From DQG towards DQG+T1+T2, one inequality at a time: H₃GeO, (7e, 6o)

The model geometry is Cs, with these bond lengths in Å: Ge–O 1.80; Ge–H1 1.54; Ge–H2, Ge–H3 1.54. Angles: H1–Ge–H2 111°, H2–Ge–H3 111°, H1–Ge–O 111°. H is the Coulomb Hamiltonian of 7 electrons in the 6 natural orbitals of a ²A″ CASSCF/def2-SVP solution, with 18 inner orbitals (14 a′, 4 a″) kept full. This finite model is defined by its integrals in double precision, and its lower bounds say nothing about the continuum.

Orbitals (Cs labels; main atomic weights):
1 (a′): σ(Ge–O, Ge–H1); H1 1s 31%, Ge 4s 27%, O 2p 24%
2 (a′): σ(Ge–H2, Ge–H3); H2/H3 1s 51%, Ge 4p 22%
3 (a″): σ(Ge–H2, Ge–H3); H2/H3 1s 56%, Ge 4p 42%
4 (a″): O 2p
5 (a′): σ*(Ge–H2, Ge–H3); H2/H3 1s 44%, Ge 4s 34%
6 (a″): σ*(Ge–H2, Ge–H3); Ge 4p 53%, H2/H3 1s 40%

The determinant Φ with occupations |222100⟩ and unpaired spins up lies at −2151.5981 hartree. E is H's lowest doublet eigenvalue, in millihartree (mEh) from there, and −E will be called the correlation energy. Starting from the DQG lower bound, how much does each short violated inequality of type T1 or T2 buy?

Energy bounds are rounded outwards (lower ones down, upper ones up). The gaps and percentages that follow come from the printed numbers.

⟨H⟩ is linear in the one- and two-electron density matrices (the moments), so its minimum under conditions that every state obeys is a lower bound, here certified in interval arithmetic. The minimizing moments are called the optimum. With annihilators a, occupations n = a†a and their total N, ⟨B†B⟩ ≥ 0 for any linear combination B of monomials aa (D), a†a† (Q) or a†a (G). For aaa (T1) or a†aa (T2), the three-electron terms cancel in ⟨B†B + BB†⟩ ≥ 0. With S_z = S = 1/2, the sum rules are ⟨X(N↑ − 4)⟩ = ⟨X(N↓ − 3)⟩ = ⟨XS₊⟩ = 0 for X = 1 or a†a.

Full CI (105 ²A″ functions) gives a state Ψ with the leading weights |222100⟩ 0.978, |211111⟩ 0.0090, |220120⟩ 0.0042, |202120⟩ 0.0034, |220102⟩ 0.0028, |202102⟩ 0.00095 and occupations 2.000, 1.981, 1.975, 1.000, 0.026, 0.018. Ψ proves E ≤ −29.3245 and is numerically exact, so a lower bound's gap to that is its own slack. DQG gives E ≥ −29.959, a gap of 2.2% of the correlation energy, and DQG+T1+T2 gives E ≥ −29.3264 (0.0065%, in 3.7 s). Each step below finds a few monomials that expose a violation in the last optimum, imposes the condition on all their combinations (a small block of its matrix), and minimizes again. Progress is given as a share of the way from DQG to DQG+T1+T2. Moments are uncertified, and those of the DQG optimum include the occupations 1.999, 1.980, 1.976, 1.001, 0.025, 0.019.

Step 1. The optimum violates T2 on orbitals 2, 3 [σ(Ge–H2, Ge–H3)] and 5, 6 [σ*(Ge–H2, Ge–H3)]. Take B₁ = a†₆↑a₅↓a₃↑ and B₂ = a†₅↑a₅↓a₂↑ (braces are anticommutators).
rounded mean of | Ψ | DQG
{B₁†, B₁} = n₃↑n₅↓(1−n₆↑) + (1−n₃↑)(1−n₅↓)n₆↑ = n₆↑ + n₃↑n₅↓ − n₃↑n₆↑ − n₅↓n₆↑ | 0.0067 | 0.0077
{B₂†, B₂} = n₂↑(1−n₅↑)n₅↓ + (1−n₂↑)n₅↑(1−n₅↓) | 0.0049 | 0.0038
{B₁†, B₂} = −[n₅↓ + (1−n₅↓)]a†₃↑a†₅↑a₆↑a₂↑ = −a†₃↑a†₅↑a₆↑a₂↑ | −0.0055 | −0.0059
In the last column the cross term's size exceeds the Cauchy–Schwarz limit √(0.0077×0.0038) = 0.0054. For B = 2B₁ + 3B₂, ⟨B†B + BB†⟩ = 4×0.0077 + 9×0.0038 − 12×0.0059 = −0.0058, against 0.0049 in Ψ. Then E ≥ −29.953, up by 0.006, and 0.9% of the way.

Step 2. The optimum violates T1 on orbitals 2, 3 [σ(Ge–H2, Ge–H3)], 4 [O 2p] and 5, 6 [σ*(Ge–H2, Ge–H3)]. Take B₁ = a₆↓a₄↓a₂↑ and B₂ = a₆↓a₅↓a₃↑.
rounded mean of | Ψ | after step 1
{B₁†, B₁} = n₂↑n₄↓n₆↓ + (1−n₂↑)(1−n₄↓)(1−n₆↓) = 1 − n₂↑ − n₄↓ − n₆↓ + n₂↑n₄↓ + n₂↑n₆↓ + n₄↓n₆↓ | 0.00562 | 0.00625
{B₂†, B₂} = n₃↑n₅↓n₆↓ + (1−n₃↑)(1−n₅↓)(1−n₆↓) | 0.00054 | 0.00040
{B₁†, B₂} = [n₆↓ + (1−n₆↓)]a†₂↑a†₄↓a₅↓a₃↑ = a†₂↑a†₄↓a₅↓a₃↑ | −0.00158 | −0.00210
In the last column the cross term's size exceeds the Cauchy–Schwarz limit √(0.00625×0.00040) = 0.00158. For B = B₁ + 3B₂, ⟨B†B + BB†⟩ = 0.00625 + 9×0.00040 − 6×0.00210 = −0.00275, against 0.00100 in Ψ. Then E ≥ −29.949, up by 0.004, and 1.6% of the way.

Step 3. The optimum violates T1 on orbitals 2, 3 [σ(Ge–H2, Ge–H3)] and 5, 6 [σ*(Ge–H2, Ge–H3)]. Take B₁ = a₅↑a₃↓a₃↑, B₂ = a₅↑a₂↓a₂↑ and B₃ = a₆↑a₃↑a₂↓.
rounded mean of | Ψ | after step 2
{B₁†, B₁} = n₃↑n₃↓n₅↑ + (1−n₃↑)(1−n₃↓)(1−n₅↑) = 1 − n₃↑ − n₃↓ − n₅↑ + n₃↑n₃↓ + n₃↑n₅↑ + n₃↓n₅↑ | 0.00657 | 0.00794
{B₂†, B₂} = n₂↑n₂↓n₅↑ + (1−n₂↑)(1−n₂↓)(1−n₅↑) | 0.00544 | 0.00456
{B₃†, B₃} = n₂↓n₃↑n₆↑ + (1−n₂↓)(1−n₃↑)(1−n₆↑) | 0.00501 | 0.00437
{B₁†, B₂} = [n₅↑ + (1−n₅↑)]a†₃↑a†₃↓a₂↓a₂↑ = a†₃↑a†₃↓a₂↓a₂↑ | 0.00553 | 0.00597
{B₁†, B₃} = −[n₃↑ + (1−n₃↑)]a†₃↓a†₅↑a₆↑a₂↓ = −a†₃↓a†₅↑a₆↑a₂↓ | −0.00559 | −0.00596
{B₂†, B₃} = −[n₂↓ + (1−n₂↓)]a†₂↑a†₅↑a₆↑a₃↑ = −a†₂↑a†₅↑a₆↑a₃↑ | −0.00461 | −0.00386
For B = 2B₁ − B₂ + 2B₃, the last column gives ⟨B†B + BB†⟩ = 4×0.00794 + 0.00456 + 4×0.00437 − 4×0.00597 − 8×0.00596 + 4×0.00386 = −0.00232, against 0.00336 in Ψ. Then E ≥ −29.937, up by 0.012, and 3.5% of the way.

Step 4. The optimum violates T2 on orbitals 2, 3 [σ(Ge–H2, Ge–H3)] and 5, 6 [σ*(Ge–H2, Ge–H3)]. Take B₁ = a†₂↑a₅↑a₃↓ and B₂ = a†₃↑a₆↑a₃↓.
rounded mean of | Ψ | after step 3
{B₁†, B₁} = (1−n₂↑)n₃↓n₅↑ + n₂↑(1−n₃↓)(1−n₅↑) = n₂↑ − n₂↑n₃↓ − n₂↑n₅↑ + n₃↓n₅↑ | 0.00671 | 0.00779
{B₂†, B₂} = (1−n₃↑)n₃↓n₆↑ + n₃↑(1−n₃↓)(1−n₆↑) | 0.00506 | 0.00392
{B₁†, B₂} = −[n₃↓ + (1−n₃↓)]a†₃↑a†₅↑a₆↑a₂↑ = −a†₃↑a†₅↑a₆↑a₂↑ | −0.00552 | −0.00573
In the last column the cross term's size exceeds the Cauchy–Schwarz limit √(0.00779×0.00392) = 0.00553. For B = 2B₁ + 3B₂, ⟨B†B + BB†⟩ = 4×0.00779 + 9×0.00392 − 12×0.00573 = −0.00232, against 0.00614 in Ψ. Then E ≥ −29.935, up by 0.002, and 3.8% of the way.

Step 5. The optimum violates T1 on orbitals 2, 3 [σ(Ge–H2, Ge–H3)] and 5, 6 [σ*(Ge–H2, Ge–H3)]. Take B₁ = a₃↓a₃↑a₂↓, B₂ = a₆↓a₆↑a₂↓ and B₃ = a₅↓a₅↑a₂↓.
rounded mean of | Ψ | after step 4
{B₁†, B₁} = n₂↓n₃↑n₃↓ + (1−n₂↓)(1−n₃↑)(1−n₃↓) = 1 − n₂↓ − n₃↑ − n₃↓ + n₂↓n₃↑ + n₂↓n₃↓ + n₃↑n₃↓ | 0.97820 | 0.97934
{B₂†, B₂} = n₂↓n₆↑n₆↓ + (1−n₂↓)(1−n₆↑)(1−n₆↓) | 0.00665 | 0.00769
{B₃†, B₃} = n₂↓n₅↑n₅↓ + (1−n₂↓)(1−n₅↑)(1−n₅↓) | 0.00539 | 0.00448
{B₁†, B₂} = [n₂↓ + (1−n₂↓)]a†₃↑a†₃↓a₆↓a₆↑ = a†₃↑a†₃↓a₆↓a₆↑ | −0.05289 | −0.05873
{B₁†, B₃} = [n₂↓ + (1−n₂↓)]a†₃↑a†₃↓a₅↓a₅↑ = a†₃↑a†₃↓a₅↓a₅↑ | −0.06419 | −0.06177
{B₂†, B₃} = [n₂↓ + (1−n₂↓)]a†₆↑a†₆↓a₅↓a₅↑ = a†₆↑a†₆↓a₅↓a₅↑ | 0.00536 | 0.00568
For B = B₁ − 9B₂ + 21B₃, the last column gives ⟨B†B + BB†⟩ = 0.97934 + 81×0.00769 + 441×0.00448 + 18×0.05873 − 42×0.06177 − 378×0.00568 = −0.10633, against 0.12380 in Ψ. Then E ≥ −29.923, up by 0.012, and 5.7% of the way.

Step 6. The optimum violates T2 on orbitals 1 [σ(Ge–O, Ge–H1)], 2 [σ(Ge–H2, Ge–H3)] and 4 [O 2p]. Take B₁ = a†₂↑a₄↓a₁↓ and B₂ = a†₁↑a₄↓a₁↓.
rounded mean of | Ψ | after step 5
{B₁†, B₁} = n₁↓(1−n₂↑)n₄↓ + (1−n₁↓)n₂↑(1−n₄↓) = n₂↑ − n₁↓n₂↑ + n₁↓n₄↓ − n₂↑n₄↓ | 0.00043 | 0.00019
{B₂†, B₂} = (1−n₁↑)n₁↓n₄↓ + n₁↑(1−n₁↓)(1−n₄↓) | 0.00009 | 0.00008
{B₁†, B₂} = −[n₁↓n₄↓ − (1−n₁↓)(1−n₄↓)]a†₁↑a₂↑ = (1 − n₁↓ − n₄↓)a†₁↑a₂↑ | 0.00012 | 0.00025
In the last column the cross term's size exceeds the Cauchy–Schwarz limit √(0.00019×0.00008) = 0.00012. For B = B₁ − B₂, ⟨B†B + BB†⟩ = 0.00019 + 0.00008 − 2×0.00025 = −0.00023, against 0.00028 in Ψ. Then E ≥ −29.919, up by 0.004, and 6.3% of the way.

Step 7. The optimum violates T1 on orbitals 2, 3 [σ(Ge–H2, Ge–H3)], 4 [O 2p] and 5 [σ*(Ge–H2, Ge–H3)]. Take B₁ = a₅↓a₄↑a₂↑ and B₂ = a₅↓a₃↑a₂↑.
rounded mean of | Ψ | after step 6
{B₁†, B₁} = n₂↑n₄↑n₅↓ + (1−n₂↑)(1−n₄↑)(1−n₅↓) = 1 − n₂↑ − n₄↑ − n₅↓ + n₂↑n₄↑ + n₂↑n₅↓ + n₄↑n₅↓ | 0.00651 | 0.00567
{B₂†, B₂} = n₂↑n₃↑n₅↓ + (1−n₂↑)(1−n₃↑)(1−n₅↓) | 0.00031 | 0.00025
{B₁†, B₂} = [n₂↑n₅↓ − (1−n₂↑)(1−n₅↓)]a†₄↑a₃↑ = −(1 − n₂↑ − n₅↓)a†₄↑a₃↑ | 0.00120 | 0.00142
In the last column the cross term's size exceeds the Cauchy–Schwarz limit √(0.00567×0.00025) = 0.00119. For B = B₁ − 3B₂, ⟨B†B + BB†⟩ = 0.00567 + 9×0.00025 − 6×0.00142 = −0.00060, against 0.00210 in Ψ. Then E ≥ −29.916, up by 0.003, and 6.8% of the way.

Step 8. The optimum violates T1 on orbitals 1 [σ(Ge–O, Ge–H1)], 2, 3 [σ(Ge–H2, Ge–H3)] and 5, 6 [σ*(Ge–H2, Ge–H3)]. Take B₁ = a₅↓a₂↓a₁↓ and B₂ = a₆↓a₃↓a₁↓.
rounded mean of | Ψ | after step 7
{B₁†, B₁} = n₁↓n₂↓n₅↓ + (1−n₁↓)(1−n₂↓)(1−n₅↓) = 1 − n₁↓ − n₂↓ − n₅↓ + n₁↓n₂↓ + n₁↓n₅↓ + n₂↓n₅↓ | 0.00650 | 0.00586
{B₂†, B₂} = n₁↓n₃↓n₆↓ + (1−n₁↓)(1−n₃↓)(1−n₆↓) | 0.00334 | 0.00299
{B₁†, B₂} = [n₁↓ + (1−n₁↓)]a†₂↓a†₅↓a₆↓a₃↓ = a†₂↓a†₅↓a₆↓a₃↓ | 0.00464 | 0.00428
In the last column the cross term's size exceeds the Cauchy–Schwarz limit √(0.00586×0.00299) = 0.00419. For B = 2B₁ − 3B₂, ⟨B†B + BB†⟩ = 4×0.00586 + 9×0.00299 − 12×0.00428 = −0.00101, against 0.00038 in Ψ. Then E ≥ −29.910, up by 0.006, and 7.7% of the way.

Some later steps, taken in the same way:
step | type | the block's lowest eigenvalue | E ≥ | of the way | gap over −E
10 | T1 | −0.00020 | −29.889 | 11% | 1.9%
15 | T1 | −0.00011 | −29.862 | 15% | 1.8%
20 | T1 | −0.000070 | −29.844 | 18% | 1.8%
30 | T1 | −0.00010 | −29.811 | 23% | 1.7%
40 | T1 | −0.000057 | −29.786 | 27% | 1.6%

At step 10, withdrawing the block of step 1, 2, 3, 4, 5, 6, 7 or 8 would cost under 0.001, 0.002, 0.025, under 0.001, 0.020, 0.008, 0.006 or 0.016 mEh. After step 40, the whole matrices still have an eigenvalue of −0.00035 in T1 and −0.00060 in T2.